Torsional levels of ethylphosphine

Let φ be the C–C–P–(lone pair) dihedral angle of ethylphosphine (SMILES CCP). In cm⁻¹, on 2π-periodic functions,

H = −F d²/dφ² + V, F = 5.19, V = 511 + 71 cos φ − 43 cos 2φ + 395 cos 3φ − 5 cos 4φ − 3 cos 5φ.

V was fitted to MP2/def2-TZVP energies along a relaxed scan (rms error 4 cm⁻¹), and F to the inverse reduced moment of inertia; the rounded numbers define H. Let E₀ < E₁ < … be the levels whose states are even in φ. Bound the ground level E₀ and the spacings above it, and find what they prove about the shape of ethylphosphine. All claims are about this model, not about experiment.

Bounds, including derived ones, the tabulated min U and any figure marked "at least", are rounded outwards (lower ones down, upper ones up). Percentages come from the printed numbers.

Between 0° and 180°, V peaks at 0° (926.0) and 118° (898.4). The well at 60° has V = 173.96 and V″ = 3432.4, so its harmonic quantum is √(2·5.19·3432.4) = 188.75 and its harmonic ground level 268.34. The well at 180° has V = 0.00 and V″ = 3803.0, so its harmonic quantum is √(2·5.19·3803.0) = 198.68 and its harmonic ground level 99.34.

For any S(φ), Barta's inequality with exp S gives E₀ ≥ min U, where U = V − 5.19(S″ + S′²). A cosine series S makes U a polynomial in cos φ, whose minimum is checked by Sturm's theorem.

S = −5.7 cos φ gives U ≈ 426.7 + 41.4 cos φ + 41.3 cos 2φ + 395.0 cos 3φ − 5.0 cos 4φ − 3.0 cos 5φ, with the minima 30.1 at 62° and 29.6 at 180°.

S = −7.54 cos φ + 2.752 cos 2φ gives a U with the minima 96.086 at 66° and 96.035 at 171°.

S = −7.41266 cos φ + 3.347845 cos 2φ + 0.245475 cos 3φ gives a U with the minima 96.50703 at 67°, 96.50684 at 164° and 96.50683 at 180°.

cosines in S | best min U found | distance to the upper bound 96.513106, relative to the zero-point energy 96.5 | time
1 | 29.5 | 69% | 70 ms
2 | 96.03 | 0.50% | 100 ms
3 | 96.5068 | 0.0065% | 200 ms
4 | 96.5111 | 0.0021% | 400 ms
6 | 96.513084 | 2.3×10⁻⁵% | 400 ms

Excited levels need another argument. Keep cos mφ for m ≤ M. Within the omitted waves H ≥ 5.19m², and only the first 5 of them couple back, so a finite matrix bounds every level from below. That floor passes E₁ only from m ≈ √(265.2/5.19) = 7.1. The upper ends are Ritz values, and the results after this table use M = 24.

M | E₀ | E₁ | time
4 | [−17, 154] | [75, 310] | 6 ms
8 | [91.4, 100.0] | [249, 269] | 8 ms
12 | [96.476, 96.576] | [265.190, 265.226] | 10 ms
16 | [96.51299, 96.51344] | [265.20605, 265.20628] | 10 ms
20 | [96.513104, 96.513106] | [265.206117, 265.206119] | 20 ms
24 | [96.513105, 96.513106] | [265.206118, 265.206119] | 20 ms

In this table Barta's bound with 4 cosines is passed at M = 16. The lowest harmonic level, 99.34, is too high by at least 2.8.

With E₁ in [265.206118, 265.206119], the spacing E₁ − E₀ is 168.69 to 168.70. The same truncation works in the other sector, where the bounds are subtracted before rounding. Among sin mφ, the lowest level is 168.69 to 168.70 above E₀. E₀ is about 801.9 below the lowest peak, at 118°.

Which levels belong to the well at 60°? A Ritz vector's residual, over the certified distance to the neighbouring levels, bounds the error in any probability (Davis–Kahan), here by 8×10⁻⁶. The weights from 0° to 118°, with its symmetric images, are:

level | energy | weight
E₀ | [96.513105, 96.513106] | ≤ 0.001
E₁ | [265.206118, 265.206119] | ≥ 0.999

So E₁ is the first of these levels to lie mostly in that range, and it is below the well's rim, 898.4. That conformer of ethylphosphine is 168.69 to 168.70 cm⁻¹ above the ground level. Against the well at 180°, the minima alone would say 173.96, and the harmonic levels 169.00.

Gaps and ratios use the printed bounds unless stated. Intermediate decimals and uncertified values are each rounded from full precision, but the harmonic levels and the differences between wells use the printed ones.